Moment hierarchy for the spin-1/2 Heisenberg model on the rhombus-decorated face-centred cubic lattice

Spins 1/2 sit on the infinite face-centred cubic lattice with every bond replaced by two paths of two bonds. Its 3D cell has 13 sites (A, B1 to B12), and B1(0,−1,−1) is B1 shifted by (0,−1,−1) cells. Each cell's 24 bonds are equivalent, with J = 1: A–B1, A–B1(0,−1,−1), A–B2, A–B2(0,1,1), A–B3, A–B3(−1,0,−1), A–B4, A–B4(1,−1,0), A–B5, A–B5(0,0,1), A–B6, A–B6(−1,1,0), A–B7, A–B7(1,0,0), A–B8, A–B8(0,1,0), A–B9, A–B9(0,1,0), A–B10, A–B10(0,0,−1), A–B11, A–B11(1,0,1), A–B12, A–B12(−1,0,0).
H = Σ J Sᵢ·Sⱼ counts each bond once, with ħ = 1. Bound the ground-state energy per site, e.

Bounds and proved ranges are rounded outwards (lower ends down, upper ends up). Gaps and percentages come from the printed numbers.

Let c be the mean of ⟨S·S⟩ over the bonds. Then e = (24/13)c. Squares give a first bound. Their four-spin terms cancel by S×S = iS, and an unbonded pair is given its extreme S·S.
Let S be A's spin, and L the sum over B1, B1(0,−1,−1), B2, B2(0,1,1), B3, B3(−1,0,−1), B4, B4(1,−1,0), B5, B5(0,0,1), B6, B6(−1,1,0), B7, B7(1,0,0), B8, B8(0,1,0), B9, B9(0,1,0), B10, B10(0,0,−1), B11, B11(1,0,1), B12, B12(−1,0,0). For U = −13S − 0.5 L + iS×L and V = 6.5 + S·L,
  0 ≤ U†·U + V² = 169 + 50S·L + L².
On average S·L = 24c and L² ≤ 156, so 1200c ≥ −325.
Multiplying by 0.001538 gives e ≥ −0.49985 + R, with the remainder R = 0.00056 c (rounded away from zero). Since c ≥ −3/4, R ≥ −0.00042. So e ≥ −0.5003.

Any state bounds e from above. These repeat a unit along the given cell vectors, perhaps with commuting or disjoint gates on top, so that interval arithmetic can evaluate them on the infinite lattice.
optimized unit | repeated by | e ≤
13 unentangled spins | (1,0,0) (0,1,0) (0,0,1) | −0.4615
13 spins with 24 commuting gates exp(−iθSᶻSᶻ), one a bond, in local axes | (1,0,0) (0,1,0) (0,0,1) | −0.4984
one 13-site cluster | (1,0,0) (0,1,0) (0,0,1) | −0.4804
one 13-site cluster joined by one 4-site gate | (1,0,0) (0,1,0) (0,0,1) | −0.4850

The matrix ⟨P†Q⟩ over any list of operators is positive semidefinite in every state. A ground state averaged over symmetries keeps its energy, so entries can be equated under translations and 96 point operations, and many vanish or coincide by spin symmetries and time reversal. Optimizing over the remaining entries, or moments, is a semidefinite program, whose dual certificate is verified in interval arithmetic. Lists are centred on A and B1, with 1 included, and reach is the sum of an operator's sites' distances from the centre, in bonds. For example, with A, B1, B2 as sites 0 to 2, the matrix's real part, summed over components, includes
P \ Q | S₀ | S₁ | S₂ | iS₀×S₁ | iS₀×S₂
S₀ | 3/4 | c | c | −c | −c
S₁ | c | 3/4 | ⟨S₁·S₂⟩ | c | 0
S₂ | c | ⟨S₁·S₂⟩ | 3/4 | 0 | c
iS₀×S₁ | −c | c | 0 | 3/8 − (1/2)c | (1/2)⟨S₁·S₂⟩
iS₀×S₂ | −c | 0 | c | (1/2)⟨S₁·S₂⟩ | 3/8 − (1/2)c

rung | operators added (how many at each centre) | moments | e ≥ | relative gap to −0.4984 | seconds
1 | Sᵢ to reach 1 (25+3) | 11 | −1.3847 | 178% | <0.1
2 | Sᵢ to reach 2 (37+48) | 52 | −1.3847 | 178% | <0.1
3 | Sᵢ·Sⱼ on bonds to reach 3 (48+48) | 111 | −0.8189 | 64% | 0.1
4 | Sᵢ×Sⱼ on bonds to reach 3 (48+48) | 228 | −0.5845 | 17% | 0.2
5 | rank-2 SᵢSⱼ on bonds to reach 3 (48+48) | 228 | −0.5845 | 17% | 0.3
6 | products of spins two steps apart to reach 2 (864+138) | 1438 | −0.4990 | 0.12% | 13
Rank 2 is the symmetric traceless part of the tensor product, and pairs two steps apart get all three products. The levels of a 24-arm star require 24c ≥ −6.5, but rungs 1, 2, 3, 4 and 5 have −18.001, −18.001, −10.646, −7.599 and −7.599. Rung 6 has −6.487.

Starting from rung 5's −0.5845, each group of operators is either dropped or extended by one shell, and the extensions' gains were used to choose rung 6:
operators | e ≥ if dropped | next reach (how many) | moments | e ≥ if extended
Sᵢ | −0.6226 | 3 (253+66) | 322 | −0.5833
Sᵢ·Sⱼ on bonds | −0.5845 | 5 (312+92) | 410 | −0.5845
Sᵢ×Sⱼ on bonds | −0.6226 | 5 (312+92) | 592 | −0.5833
rank-2 SᵢSⱼ on bonds | −0.5845 | 5 (312+92) | 774 | −0.5845
products of spins two steps apart | absent | 2 (864+138) | 1438 | −0.4990
Of the extensions that were run, that of products of spins two steps apart gains most, 0.0855 or 99% of that rung's gap. Adding Sᵢ·Sⱼ on bonds gained 0.5658 at first, but none of that is lost by dropping them now.

Rung 6 raises the −0.5003 worked out above to −0.4990, with a separate certificate that isn't printed. So −0.4990 ≤ e ≤ −0.4984. Quantum Monte Carlo on 832 sites at temperature 1/40 gives an uncertified −0.4987 ± 0.0001. Minimizing and maximizing a mean under rung 5 and e ≤ −0.4984 bounds it too.
symmetry-averaged mean | rung 6, uncertified | proved range
S·S on A–A(1,0,0) (2 steps) | 0.219 | ≥ −0.067
S·S on A–B1(0,−1,0) (3 steps) | −0.232 | −0.404 to 0.073
S·S on A–B1(1,0,0) (3 steps) | −0.232 | −0.463 to 0.224

At other values of the spin S, rung 5 and a state with commuting gates, its repeating unit and angles chosen afresh for each row, give these bounds, beside the rung's uncertified means, all divided by S²:
S | e/S² ≥ | e/S² ≤ | relative gap | c | S·S on A–A(1,0,0)
1 | −2.1281 | −1.9185 | 11% | −1.15 | 1.00
3/2 | −2.0109 | −1.8940 | 6.2% | −1.09 | 1.00
2 | −1.9575 | −1.8819 | 4.0% | −1.06 | 1.00
5/2 | −1.9280 | −1.8747 | 2.8% | −1.04 | 1.00
3 | −1.9097 | −1.8699 | 2.1% | −1.03 | 1.00